Weighted cluster bounds for the extended Hubbard model of poly(2,5-cyclopentadienonylene azomethine)

An infinite chain of C6H3NO units is modelled by one π orbital on each of the sites A, B, C, D, E, G (carbon); F (carbonyl oxygen); L (imine nitrogen). Each cell's bonds, with the far end's cell offset in brackets, are of nine types:
  α: A–B, with t = 2.6
  β: C–D, with t = 2.6
  γ: E–F, with t = 2.6
  δ: G–L, with t = 2.6
  ζ: A–E, with t = 2.2
  θ: B–C, with t = 2.2
  ι: D–E, with t = 2.2
  ν: D–G, with t = 2.2
  ξ: L–A(1), with t = 2.2
Coordination numbers are 3 for A, D and E, 2 for B, C, G and L, and 1 for F.

  H = Σ_bonds [−t T_ij + V q_i q_j] + Σ_sites [(U/2) q_i² + ε q_i],

with T_ij = Σ_σ (c†_iσ c_jσ + h.c.) and q_i = n_i − 1. Here V = 5 and U = 11; ε = 0 on A, B, C, D, E and G; ε = −2.4 on F; ε = −1.2 on L. Energies are in eV. There is n = 1 electron per site, and e is the ground-state energy per site. How well do clusters of 2 to 7 sites bound e from below?

Bounds are rounded outwards (lower ones down, upper ones up), and levels are rounded down unless marked “about”. Unless stated otherwise, gaps and percentages come from the printed numbers.

Single bonds. Sharing each site's terms equally among its bonds writes H − μ Σ q_i, with μ = −3, as a sum of two-site operators h.
  α, 1 per cell (1 = A, 2 = B): h = −2.6 T_12 + 5 q_1 q_2 + (11/6) q_1² + 2.75 q_2² + q_1 + 1.5 q_2. Its lowest level, with two electrons, is −5.4385.
  β, 1 per cell (1 = C, 2 = D): h = −2.6 T_12 + 5 q_1 q_2 + 2.75 q_1² + (11/6) q_2² + 1.5 q_1 + q_2. Its lowest level, with two electrons, is −5.4385.
  γ, 1 per cell (1 = E, 2 = F): h = −2.6 T_12 + 5 q_1 q_2 + (11/6) q_1² + 5.5 q_2² + q_1 + 0.6 q_2. Its lowest level, with two electrons, is −4.1723.
  δ, 1 per cell (1 = G, 2 = L): h = −2.6 T_12 + 5 q_1 q_2 + 2.75(q_1² + q_2²) + 1.5 q_1 + 0.9 q_2. Its lowest level, with two electrons, is −4.9874.
  ζ, 1 per cell (1 = A, 2 = E): h = −2.2 T_12 + 5 q_1 q_2 + (11/6)(q_1² + q_2²) + (q_1 + q_2). Its lowest level, with two electrons, is −2/3 − (2/15)√1114 ≥ −5.1169.
  θ, 1 per cell (1 = B, 2 = C): h = −2.2 T_12 + 5 q_1 q_2 + 2.75(q_1² + q_2²) + 1.5(q_1 + q_2). Its lowest level, with two electrons, is −4.1571.
  ι, 1 per cell (1 = D, 2 = E): the same h as ζ.
  ν, 1 per cell (1 = D, 2 = G): h = −2.2 T_12 + 5 q_1 q_2 + (11/6) q_1² + 2.75 q_2² + q_1 + 1.5 q_2. Its lowest level, with two electrons, is −4.6444.
  ξ, 1 per cell (1 = L, 2 = A): h = −2.2 T_12 + 5 q_1 q_2 + 2.75 q_1² + (11/6) q_2² + 0.9 q_1 + q_2. Its lowest level, with two electrons, is −4.6146.
A cell has ⟨Σ q_i⟩ = 0, so e ≥ [−5.4385 − 5.4385 − 4.1723 − 4.9874 − 5.1169 − 4.1571 − 5.1169 − 4.6444 − 4.6146]/8 ≥ −5.4609.

Upper bounds come from trial states. Uncorrelated sites, filled at random so as to minimize just the on-site terms, have energy 0. A Hartree–Fock state (local spins up to 0.29, hardly any net spin) gives e ≤ −1.6299. Matrix-product states of bond dimension 16, 40 and 100 give e ≤ −1.9195, −1.9525 and −1.9568. A gap is the distance from a lower bound to −1.9568, relative to the energy 1.9568 gained over the uncorrelated sites.

Anderson's clusters. Averaging a ground state over the lattice's symmetries keeps its energy and gives equivalent terms equal means. So if a cluster operator h has the same total coefficient, for each type of term, as one cell of H − μ Σ q_i, then 8e = ⟨h⟩, which is at least the lowest level λ of h over all sectors of particle number and Sᶻ. Each bound has its own best μ, and a cluster's means refer to a mixture of the lowest states of h with the right density. Several clusters (I, II, …) may share h, and then their λ add. In equal sharing, each of them counts once for every symmetric copy that it has per cell. The table gives the lower bound on e when each total is shared equally, and when the shares are optimized. Sites are named by position, so B1 is site B of cell 1.
row | sites | shape | bonds | largest sector | equal weights | optimized | gap | seconds
(a) | A0 D0 E0 F0; A0 B0 C0 D0; D0 G0 L0 A1 | star; path; path | 1γ 1ζ 1ι; 1α 1β 1θ; 1δ 1ν 1ξ | 36 | −2.9213 | −2.8913 | 48% | 0.2
(b) | A0 B0 C0 D0 E0; D0 E0 F0 G0 L0; L0 A1 B1 E1 F1 | 5-ring; path; tree | 1α 1β 1ζ 1θ 1ι; 1γ 1δ 1ι 1ν; 1α 1γ 1ζ 1ξ | 100 | −2.6619 | −2.4555 | 25% | 0.6
(c) | A0 B0 C0 D0 E0; C0 D0 G0 L0 A1; L0 A1 B1 E1 F1 | 5-ring; path; tree | 1α 1β 1ζ 1θ 1ι; 1β 1δ 1ν 1ξ; 1α 1γ 1ζ 1ξ | 100 | −2.8499 | −2.5514 | 30% | 0.6
(d) | A0 B0 C0 D0 E0 F0; C0 D0 G0 L0 A1 B1; L0 A1 D1 E1 F1 G1 | 5-ring, one dangling site; path; tree | 1α 1β 1γ 1ζ 1θ 1ι; 1α 1β 1δ 1ν 1ξ; 1γ 1ζ 1ι 1ν 1ξ | 400 | −2.7550 | −2.2122 | 13% | 4
(e) | A0 B0 C0 D0 E0 F0; C0 D0 E0 G0 L0 A1; L0 A1 B1 C1 D1 E1 | 5-ring, one dangling site; tree; 5-ring, one dangling site | 1α 1β 1γ 1ζ 1θ 1ι; 1β 1δ 1ι 1ν 1ξ; 1α 1β 1ζ 1θ 1ι 1ξ | 400 | −2.4986 | −2.1196 | 8.3% | 2
(f) | A0 B0 C0 D0 E0 F0 G0; D0 G0 L0 A1 B1 E1 F1 | 5-ring, two dangling sites; tree | 1α 1β 1γ 1ζ 1θ 1ι 1ν; 1α 1γ 1δ 1ζ 1ν 1ξ | 1225 | −2.3553 | −2.0902 | 6.8% | 3
(g) | A0 B0 C0 D0 E0 F0 G0; D0 G0 L0 A1 B1 C1 E1 | 5-ring, two dangling sites; tree | 1α 1β 1γ 1ζ 1θ 1ι 1ν; 1α 1δ 1ζ 1θ 1ν 1ξ | 1225 | −2.5150 | −2.0895 | 6.8% | 4
With equal weights (d) and (g) each lose to some smaller cluster. Optimized, (d) with 6 sites beats every equal-weight row.

Number the sites as listed, from 1. Row (a) has bonds γ 34, ζ 13, ι 23 in I, α 12, β 34, θ 23 in II and δ 23, ν 12, ξ 34 in III. In its certificate, at μ = −1.07, h is the sum over rows of the coefficient times the average of the operators.
operators | equal share | mean at equal shares (uncertified) | optimized coefficient, rounded
q_i² on A, total 5.5:
  I: q_1² | 1/3 | 0.21 | 1.52
  II: q_1² | 1/3 | 0.46 | 1.96
  III: q_4² | 1/3 | 0.50 | 2.02
q_i² on D, total 5.5:
  I: q_2² | 1/3 | 0.21 | 1.47
  II: q_4² | 1/3 | 0.46 | 1.99
  III: q_1² | 1/3 | 0.49 | 2.04
q_i on A, total 1.07:
  I: q_1 | 1/3 | −0.003 | 0.66
  II: q_1 | 1/3 | 0.02 | 0.76
  III: q_4 | 1/3 | −0.25 | −0.35
q_i on D, total 1.07:
  I: q_2 | 1/3 | −0.003 | 0.07
  II: q_4 | 1/3 | 0.02 | 0.55
  III: q_1 | 1/3 | 0.21 | 0.45
The terms that leave no choice add −2.6 T_34 − 2.2 T_13 − 2.2 T_23 + 5.5 q_3² + 5.5 q_4² + 5 q_3 q_4 + 5 q_1 q_3 + 5 q_2 q_3 − 1.33 q_4 + 1.07 q_3 on I; −2.6 T_12 − 2.6 T_34 − 2.2 T_23 + 5.5 q_2² + 5.5 q_3² + 5 q_1 q_2 + 5 q_3 q_4 + 5 q_2 q_3 + 1.07 q_2 + 1.07 q_3 on II; −2.6 T_23 − 2.2 T_12 − 2.2 T_34 + 5.5 q_2² + 5.5 q_3² + 5 q_2 q_3 + 5 q_1 q_2 + 5 q_3 q_4 − 0.13 q_3 + 1.07 q_2 on III.
With 0, 1, 2, … electrons the lowest levels are about 28.52, 7.68, −4.15, −6.105, −6.110, −6.114, −6.116, 6.78, 29.46 on I; 26.50, 9.25, −1.92, −6.29, −9.130, −4.93, 0.93, 14.05, 33.40 on II; 29.02, 10.88, −0.69, −5.15, −7.890, −5.01, −0.32, 12.05, 31.10 on III. The proved minima give e ≥ [−6.1165 − 9.1304 − 7.8898]/8 ≥ −2.8921. A separate certificate, not shown, has less rounded coefficients, and its own minima over all particle numbers give −2.8913. Equal weights let ⟨q_4²⟩ in III exceed ⟨q_1²⟩ in I by 0.29, and the optimum brings both to about 0.45.

Reweighting (a) gains 0.0300, or 3.1% of its gap at equal weights. By the unrounded bounds of separate runs, reweighting only q_i² gives 60% of that gain and only q_i gives 45%.

The gap 0.9345 of (a) splits among the terms of H by the difference of their uncertified means:
term | coefficient per site | mean in the bound | in the best trial state | part of the gap
T_ij on α bonds | −0.325 | 1.85098 | 1.53007 | 0.1043
T_ij on β bonds | −0.325 | 1.84683 | 1.51346 | 0.1083
T_ij on γ bonds | −0.325 | 0.84428 | 1.62176 | −0.2527
T_ij on δ bonds | −0.325 | 0.71493 | 1.57210 | −0.2786
T_ij on ζ bonds | −0.275 | 1.11489 | 0.47774 | 0.1752
T_ij on θ bonds | −0.275 | 0.53959 | 0.61136 | −0.0197
T_ij on ι bonds | −0.275 | 1.14291 | 0.50520 | 0.1754
T_ij on ν bonds | −0.275 | 1.76552 | 0.62642 | 0.3133
T_ij on ξ bonds | −0.275 | 1.77091 | 0.62526 | 0.3151
q_i² on A | 0.6875 | 0.45209 | 0.35884 | −0.0641
q_i² on B | 0.6875 | 0.44781 | 0.33236 | −0.0794
q_i² on C | 0.6875 | 0.44894 | 0.34112 | −0.0741
q_i² on D | 0.6875 | 0.45345 | 0.37335 | −0.0551
q_i² on E | 0.6875 | 0.50903 | 0.36422 | −0.0996
q_i² on F | 0.6875 | 0.21925 | 0.30432 | 0.0585
q_i² on G | 0.6875 | 0.45058 | 0.34595 | −0.0719
q_i² on L | 0.6875 | 0.44784 | 0.34616 | −0.0699
q_i q_j on α bonds | 0.625 | −0.41956 | −0.25138 | 0.1051
q_i q_j on β bonds | 0.625 | −0.42081 | −0.26092 | 0.0999
q_i q_j on γ bonds | 0.625 | −0.16893 | −0.27847 | −0.0685
q_i q_j on δ bonds | 0.625 | −0.19444 | −0.27256 | −0.0488
q_i q_j on ζ bonds | 0.625 | −0.31040 | −0.07751 | 0.1456
q_i q_j on θ bonds | 0.625 | −0.16349 | −0.10239 | 0.0382
q_i q_j on ι bonds | 0.625 | −0.32127 | −0.10214 | 0.1370
q_i q_j on ν bonds | 0.625 | −0.40144 | −0.12414 | 0.1733
q_i q_j on ξ bonds | 0.625 | −0.39939 | −0.11152 | 0.1799
q_i on F | −0.3 | 0.15184 | 0.14441 | 0.0022
q_i on L | −0.15 | 0.02003 | 0.11620 | −0.0144

Result: −2.0895 ≤ e ≤ −1.9568 eV, a gap of 6.8%. The lower bound comes from row (g), by a separate certificate that is not shown. The best mean-field energy found, −1.6299, is too high by 0.3269 to 0.4596.